Bounds from closed walks for the Hubbard model on a branched chain with five sites per cell at n = 1

Spin-½ electrons move on an infinite one-dimensional lattice with sites A, B, C, D and E in each cell. Each cell's bonds, with the far end's cell offset in brackets, are of three types:
  α: A–B, A–D, with t = 1
  β: B–E, C–D, with t = 1
  γ: A–A(1), with t = 2
Coordination numbers are 4 for A, 2 for B and D, and 1 for C and E.

  H = −Σ_bonds t T_ij + Σ_sites U d_i,

with T_ij = Σ_σ (c†_iσ c_jσ + h.c.), n_i = n_i↑ + n_i↓ and d_i = n_i↑ n_i↓. Here U = 4. There is n = 1 electron per site, and e is the ground-state energy per site. What do closed walks prove about e and ⟨d⟩?

Bounds are rounded outwards (lower ones down, upper ones up). Gaps come from the printed bounds, as does the percentage after “at least”, which is rounded down.

The Langer–Mattis bound. The lattice is bipartite, so averaging over particle–hole conjugation makes every ⟨n_iσ⟩ = ½. Then b_iσ = (2n_i,−σ − 1)c_iσ has {b, b†} = 1 and ⟨{c, b†}⟩ = 0, so c and b obey Pauli's principle as two orbitals would. Since d = (c†b + b†c)/4 + n_σ/2, H is quadratic in them apart from U/4 per site, and a level ε of the hopping matrix gives the block [[ε, 0.5], [0.5, 0]] for each spin. Filling the negative levels gives
  e ≥ 1 − avg √(ε² + 1),
where avg is the mean over that matrix's spectrum. The Fermi sea in a staggered magnetic field ±Δ has ⟨d_i⟩ = ¼ − m_i², m_i being its staggered shift of ⟨n_i↑⟩. With |U|m² ≥ 2Δm − Δ²/|U|,
  e ≤ 1 + Δ²/4 − avg √(ε² + Δ²).

At wave number k the levels solve ε⁵ + (4 cos k)ε⁴ − 4ε³ − (8 cos k)ε² + 3ε + 4 cos k = 0. Let w count the walks of j steps to each site, weighted by the product of their t. Then Σw², averaged over the start, is M_2j = avg ε^2j.
  From A, by j:
    1: 2 on A(−1), A(1); 1 on B, D. Σw² = 10.
    2: 10 on A; 4 on A(−2), A(2); 2 on B(−1), D(−1), B(1), D(1); 1 on C, E. Σw² = 150.
    3: 32 on A(−1), A(1); 11 on B, D; 8 on A(−3), A(3); 4 on B(−2), D(−2), B(2), D(2); 2 on C(−1), E(−1), C(1), E(1). Σw² = 2498.
    4: 150 on A; 88 on A(−2), A(2); 34 on B(−1), D(−1), B(1), D(1); 16 on A(−4), A(4); 11 on C, E; 8 on B(−3), D(−3), B(3), D(3); 4 on C(−2), E(−2), C(2), E(2). Σw² = 43686.
    5: 544 on A(−1), A(1); 224 on A(−3), A(3); 161 on B, D; 92 on 4 sites; 34 on 4 sites; 32 on A(−5), A(5); 16 on 4 sites; 8 on 4 sites. Σw² = 785874.
  From B (and likewise D), by j:
    1: 1 on A, E. Σw² = 2.
    2: 2 on A(−1), B, A(1); 1 on D. Σw² = 13.
    3: 11 on A; 4 on A(−2), A(2); 2 on B(−1), D(−1), E, B(1), D(1); 1 on C. Σw² = 174.
    4: 34 on A(−1), A(1); 13 on B; 12 on D; 8 on A(−3), A(3); 4 on B(−2), D(−2), B(2), D(2); 2 on C(−1), E(−1), C(1), E(1). Σw² = 2833.
    5: 161 on A; 92 on A(−2), A(2); 36 on B(−1), D(−1), B(1), D(1); 16 on A(−4), A(4); 13 on E; 12 on C; 8 on B(−3), D(−3), B(3), D(3); 4 on C(−2), E(−2), C(2), E(2). Σw² = 49178.
    6: 578 on A(−1), A(1); 232 on A(−3), A(3); 174 on B; 173 on D; 96 on 4 sites; 36 on 4 sites; 32 on A(−5), A(5); 16 on 4 sites; 8 on 4 sites. Σw² = 881397.
  From C (and likewise E), by j:
    1: 1 on D. Σw² = 1.
    2: 1 on A, C. Σw² = 2.
    3: 2 on A(−1), D, A(1); 1 on B. Σw² = 13.
    4: 11 on A; 4 on A(−2), A(2); 2 on B(−1), D(−1), C, B(1), D(1); 1 on E. Σw² = 174.
    5: 34 on A(−1), A(1); 13 on D; 12 on B; 8 on A(−3), A(3); 4 on B(−2), D(−2), B(2), D(2); 2 on C(−1), E(−1), C(1), E(1). Σw² = 2833.
    6: 161 on A; 92 on A(−2), A(2); 36 on B(−1), D(−1), B(1), D(1); 16 on A(−4), A(4); 13 on C; 12 on E; 8 on B(−3), D(−3), B(3), D(3); 4 on C(−2), E(−2), C(2), E(2). Σw² = 49178.
Carried on to j = 6, this gives M_2 = (10 + 2 × 2 + 2 × 1)/5 = 3.2, M_4 = (150 + 2 × 13 + 2 × 2)/5 = 36, M_6 = (2498 + 2 × 174 + 2 × 13)/5 = 574.4, M_8 = (43686 + 2 × 2833 + 2 × 174)/5 = 9940, M_10 = 177979.2 and M_12 = 3252093.6.

In x = ε², the square root has negative even derivatives and positive odd ones. So Gauss's quadrature overestimates its mean, and Radau's, with an extra node at x = 0, underestimates it.
  One Gauss node, at M_2: e ≥ 1 − √(3.2 + 1) ≥ −1.0494.
  One Radau node, at M_4/M_2 = 11.25 with weight M_2²/M_4 = 64/225, and Δ = 1.7: 1 + 0.7225 − (161/225) × 1.7 − (64/225)√(11.25 + 2.89) gives e ≤ −0.5635.
More nodes are zeros of the orthogonal polynomials P_(j+1) = εP_j − a_j P_(j−1), with a_j = 3.2, 8.05, 605/92, 52700/19481, ≈7.5647, ≈3.5296. Numbers marked ≈ are rounded from exact fractions, which the later steps use. An equation with ≈ has rounded coefficients, and the nodes solve the exact one. Each sum is of weight × square root, and its bound is certified from unrounded values.
  Gauss, to M_6: 23x² − 410x + 484 = 0 at 1.271128 and 16.554959; 0.873797 × 1.507026 + 0.126203 × 4.189864 ≈ 1.845608, so e ≥ −0.8457.
  Radau, to M_8, Δ = 1.6: 847x² − 17390x + 43601 = 0 at 2.92354 and 17.60775; 0.42304 × 1.60000 + 0.47391 × 2.34170 + 0.10305 × 4.49085 ≈ 2.24940, so e ≤ −0.6094.
  Gauss, to M_10: x³ − 28.096x² + 186.33x − 159.19 ≈ 0 at 0.99968, 8.61718 and 18.47908; 0.81510 × 1.41410 + 0.10461 × 3.10116 + 0.08029 × 4.41351 ≈ 1.83141, so e ≥ −0.8315.
  Radau, to M_12, Δ = 1.5: x³ − 31.626x² + 258.79x − 340.88 ≈ 0 at 1.62234, 11.13758 and 18.86566; 0.22549 × 1.50000 + 0.62611 × 1.96783 + 0.07964 × 3.65890 + 0.06876 × 4.59518 ≈ 2.17767, so e ≤ −0.6151.
Walks of 16 steps give −0.8285 ≤ e ≤ −0.6158, and of 24 steps give −0.8273 ≤ e ≤ −0.6159, and of 32 steps give −0.8272 ≤ e ≤ −0.6159, in <0.1 s. By Radau's rule the lower formula is at most −0.8271.

Anderson's bound instead spreads one cell of H − μN over equivalent terms of an operator h on the sites A0 A1 B1 C1 D1 A2, numbered from 1, and takes its lowest level over all particle numbers. Sites are named by position, so B1 is site B of cell 1. The best weights, at μ = 2, round to
  h = −0.48 T_23 − 1.52 T_25 − 2 T_45 − 2(T_12 + T_26)/2 + 4 d_2 + 8 d_5 + 8 d_4 − 2 n_2 − 4 n_5 − 4 n_4.
With 0, 1, 2, … electrons the lowest levels are about 0.00, −6.31, −10.73, −13.04, −14.226, −14.226, −14.226, −14.226, −14.226, −13.04, −10.73, −6.31, 0.00. The proved minimum gives e ≥ [−14.2264 + 2 × 5]/5 ≥ −0.8453.
Below, U varies, and the best bounds' gap is relative to |upper bound|.
U | Langer–Mattis | cluster | upper bound | gap
1 | −1.2254 | −1.2942 | −1.1842 | 3.5%
2 | −1.0576 | −1.1102 | −0.9405 | 12%
4 | −0.8272 | −0.8453 | −0.6159 | 34%
8 | −0.5745 | −0.5520 | −0.3622 | 52%
16 | −0.3512 | −0.3050 | −0.1942 | 57%
The cluster is better at U = 8 and 16. At large U the two formulas tend to −6.4/|U| and −3.2/|U|.

At U = 4, a matrix-product state of bond dimension 100 improves the upper bound to −0.7627, so at least 69% of the gap between the two 32-step bounds lies on the upper side. Thus −0.8272 ≤ e ≤ −0.7627. The lower bound comes from walks of 32 steps, by a separate certificate that is not shown. Since e is concave in U with slope ⟨d⟩, the chord to U = 8 gives ⟨d⟩ ≥ (−0.5520 + 0.7627)/4 ≥ 0.052, and that to U = 2 gives ⟨d⟩ ≤ (−0.7627 + 1.0576)/2 ≤ 0.148. Uncertified, the lower formula's slope is 0.090, and the best trial state has 0.105.